Is the CCSD density matrix that of any state? 1,1-dichloroethylene (C₂H₂Cl₂) with its H1–C1–C2–Cl1 dihedral at 90°, (8e, 8o)

The model geometry is planar C2v, with these bond lengths in Å: C1–C2 1.32; C2–Cl1, C2–Cl2 1.72; C1–H1, C1–H2 1.07. Angles: Cl1–C2–C1 123°, H1–C1–C2 121°. From there the two halves turn rigidly about C1–C2, until the dihedral H1–C1–C2–Cl1 is 90°. H is the Coulomb Hamiltonian of 8 electrons in the 8 natural orbitals of a ¹A CASSCF/6-31G solution, with 20 inner orbitals (11 a, 9 b) kept full. This finite model is defined by its integrals in double precision, and its lower bounds say nothing about the continuum.

Orbitals (C2 labels; main atomic weights):
1 (a): σ(C1–C2); C2 2p 31%, C1 2s 26%, C1 2p 21%
2 (a): σ(C–H); H 1s 42%, C1 2p 31%
3 (b): σ(C–H); C1 2p 57%, H 1s 38%
4 (b): on C2; C2 2p 80%, Cl 3p 10%
5 (b): C1 2p
6 (a): σ*(C–H); H 1s 52%, C1 2s 39%
7 (b): σ*(C–H); H 1s 53%, C1 2p 42%
8 (a): σ*(C1–C2); C1 2p 37%, C2 2s 31%

The determinant Φ with occupations |22202000⟩ lies at −995.4709 hartree. E is H's lowest singlet eigenvalue, in millihartree (mEh) from there, and −E will be called the correlation energy. Which positivity conditions do the CCSD moments break, and does that take the CCSD energy below E?

Energy bounds are rounded outwards (lower ones down, upper ones up), and the Hartree–Fock, MP2, CCSD and CCSD(T) energies towards E. The bounds' gaps, and the percentages that follow, come from the printed numbers.

⟨H⟩ is linear in the one- and two-electron density matrices (the moments), so its minimum under conditions that every state obeys is a lower bound, here certified in interval arithmetic. The minimizing moments are called the optimum. With annihilators a, occupations n = a†a and their total N, ⟨B†B⟩ ≥ 0 for any linear combination B of monomials aa (D), a†a† (Q) or a†a (G). For aaa (T1) or a†aa (T2), the three-electron terms cancel in ⟨B†B + BB†⟩ ≥ 0. The moments are spin-invariant, and obey the sum rules ⟨X(N − 8)⟩ = ⟨XS_z⟩ = 0 for X = 1 or a†a.

Full CI (900 ¹A functions) gives a state Ψ with the leading weights |22211000⟩ 0.962, |21111110⟩ 0.0058, |21211100⟩ 0.0040, |22111010⟩ 0.0040, |12211001⟩ 0.0038, |22011020⟩ 0.0035. Φ has little weight in it, so the correlation energy here includes a change of configuration. Ψ proves E ≤ −249.247 and is numerically exact, so a lower bound's gap to that is its own slack. MP2, CCSD (iterated from the CISD amplitudes) and CCSD(T) are floating-point values for the same H, on the restricted Hartree–Fock solution that Φ relaxes to. Its HOMO–LUMO gap is 0.31 hartree. In mEh from Φ, it lies at −85.851, MP2 at −163.090, CCSD at −248.598 and CCSD(T) at −255.849. Counted from Hartree–Fock, as is usual, the correlation energy would be only 163.396 mEh, and the shares of −E below would be 1.5 times as large.

The CCSD moments are symmetrized matrix elements between its left (Λ) and right states. They obey the sum rules and give its energy, but since the two states differ, squares need not be positive. Like the optima, they are uncertified. In this selection, n with no arrow counts both spins, and S is an orbital's spin.
rounded mean of | Ψ | CCSD | DQG+T1+T2 | DQG
n₁ | 1.984 | 1.984 | 1.984 | 1.978
n₂ | 1.978 | 1.978 | 1.978 | 1.972
n₃ | 1.976 | 1.976 | 1.975 | 1.972
n₄ | 1.000 | 1.001 | 1.000 | 1.001
n₅ | 1.000 | 0.999 | 1.000 | 1.001
n₆ | 0.024 | 0.025 | 0.024 | 0.028
n₇ | 0.021 | 0.022 | 0.022 | 0.027
n₈ | 0.016 | 0.016 | 0.016 | 0.023
a†₇↑a†₇↓a₃↓a₃↑ | −0.059 | −0.061 | −0.060 | −0.064
a†₆↑a†₆↓a₂↓a₂↑ | −0.054 | −0.055 | −0.054 | −0.055
a†₈↑a†₈↓a₁↓a₁↑ | −0.050 | −0.051 | −0.050 | −0.066
S₄·S₅ | −0.734 | −0.733 | −0.734 | −0.740
S₆·S₇ | −0.005 | −0.004 | −0.005 | −0.006

An eigenvalue is the least value of a condition's mean square over B with coefficients of norm 1. For the CCSD moments:
condition | eigenvalue | its operator B
D | −0.0025 | 0.97 a₅↓a₅↑ + 0.15 a₄↓a₄↑ − 0.11 a₆↓a₆↑ + …
Q | −0.0023 | 0.95 a†₄↑a†₄↓ + 0.18 a†₅↑a†₅↓ − 0.14 a†₃↑a†₃↓ − 0.10 a†₃↑a†₅↓ + 0.10 a†₃↓a†₅↑ + …
G | −0.0035 | 0.43 n₅↑ + 0.43 n₅↓ − 0.42 n₄↑ − 0.42 n₄↓ − 0.25 a†₁↑a₈↑ + …
T1 | −0.0036 | 0.88 a₅↓a₅↑a₃↑ − 0.26 a₇↑a₅↓a₅↑ + 0.25 a₄↓a₄↑a₃↑ + 0.20 a₅↓a₅↑a₄↑ − 0.14 a₇↑a₄↓a₄↑ + …
T2 | −0.012 | 0.51 a†₄↓a₅↓a₅↑ + 0.46 a†₅↓a₄↓a₄↑ − 0.30 n₄↑a₅↑ − 0.29 n₅↑a₄↑ − 0.24 n₅↓a₄↑ + …

CCSD violates D, for example on orbital 5 [C1 2p]. For B = a₅↓a₅↑, B†B = n₅↑n₅↓ has the rounded mean 0.0000 in Ψ, but −0.0015 in CCSD.

CCSD violates Q, for example on orbital 4 [on C2]. For B = a†₄↑a†₄↓, B†B = (1−n₄↑)(1−n₄↓) = 1 − n₄↑ − n₄↓ + n₄↑n₄↓ has the mean 0.0012 in Ψ, but −0.0013 in CCSD.

CCSD violates G, for example on orbitals 1 [σ(C1–C2)], 4 [on C2], 5 [C1 2p] and 8 [σ*(C1–C2)]. Take B₁ = a†₄↑a₁↓, B₂ = a†₄↑a₈↓ and B₃ = a†₅↑a₈↓.
rounded mean of | Ψ | CCSD
B₁†B₁ = n₁↓(1−n₄↑) = n₁↓ − n₁↓n₄↑ | 0.49508 | 0.49418
B₂†B₂ = (1−n₄↑)n₈↓ = n₈↓ − n₄↑n₈↓ | 0.00309 | 0.00312
B₃†B₃ = (1−n₅↑)n₈↓ = n₈↓ − n₅↑n₈↓ | 0.00324 | 0.00310
B₁†B₂ = (1 − n₄↑)a†₁↓a₈↓ | −0.01358 | −0.01463
B₁†B₃ = a†₁↓a₄↑a†₅↑a₈↓ = a†₁↓a†₅↑a₈↓a₄↑ | −0.00013 | −0.00036
B₂†B₃ = −n₈↓a†₅↑a₄↑ | 0.00000 | −0.00302
For B = B₁ + 23B₂ + 21B₃, the last column gives ⟨B†B⟩ = 0.49418 + 529×0.00312 + 441×0.00310 − 46×0.01463 − 42×0.00036 − 966×0.00302 = −0.09366, against 2.92839 in Ψ.

CCSD violates T1, for example on orbitals 2 [σ(C–H)] and 5 [C1 2p]. For B = a₅↓a₅↑a₂↑ (braces are anticommutators), {B†, B} = n₂↑n₅↑n₅↓ + (1−n₂↑)(1−n₅↑)(1−n₅↓) = 1 − n₂↑ − n₅↑ − n₅↓ + n₂↑n₅↑ + n₂↑n₅↓ + n₅↑n₅↓ has the rounded mean 0.0000 in Ψ, but −0.0016 in CCSD.

CCSD violates T2, for example on orbitals 4 [on C2] and 5 [C1 2p]. For B = a†₄↓a₅↓a₅↑, {B†, B} = (1−n₄↓)n₅↑n₅↓ + n₄↓(1−n₅↑)(1−n₅↓) = n₄↓ − n₄↓n₅↑ − n₄↓n₅↓ + n₅↑n₅↓ has the mean 0.0001 in Ψ, but −0.0017 in CCSD.

The lower bounds L are:
conditions | L | gap over −E | seconds
DQ | −580.960 | 133% | 0.2
DQG | −269.218 | 8.0% | 0.4
DQG+T1 | −254.352 | 2.0% | 0.8
DQG+T1+T2 | −249.626 | 0.15% | 6.4
Each comes with an identity ⟨H⟩ − L = a sum of squares, which holds for any moments that obey the sum rules. Split by condition, the certificates found give, in mEh:
certificate | moments | D | Q | G | T1 | T2 | rounding | ⟨H⟩ − L
DQ | Ψ | 144.139 | 187.573 | – | – | – | 0.001 | 331.713
DQ | CCSD | 144.248 | 188.114 | – | – | – | 0.000 | 332.362
DQG | Ψ | 3.207 | 2.198 | 14.564 | – | – | 0.002 | 19.971
DQG | CCSD | 3.388 | 2.179 | 15.053 | – | – | 0.000 | 20.620
DQG+T1 | Ψ | 0.141 | 0.142 | 1.261 | 3.560 | – | 0.001 | 5.105
DQG+T1 | CCSD | 0.123 | 0.024 | 1.535 | 4.072 | – | 0.000 | 5.754
DQG+T1+T2 | Ψ | 0.008 | 0.013 | 0.044 | 0.029 | 0.284 | 0.001 | 0.379
DQG+T1+T2 | CCSD | −0.008 | −0.066 | 0.070 | 0.026 | 1.006 | 0.000 | 1.028

CCSD is at least 0.649 mEh above E (about 0.26% of −E), although no state has its moments. DQG+T1 already shows that CCSD(T) is below E, and DQG+T1+T2 puts it at least 6.223 mEh below (about 2.5% of −E). MP2 is at least 86.157 mEh above E (about 35% of −E).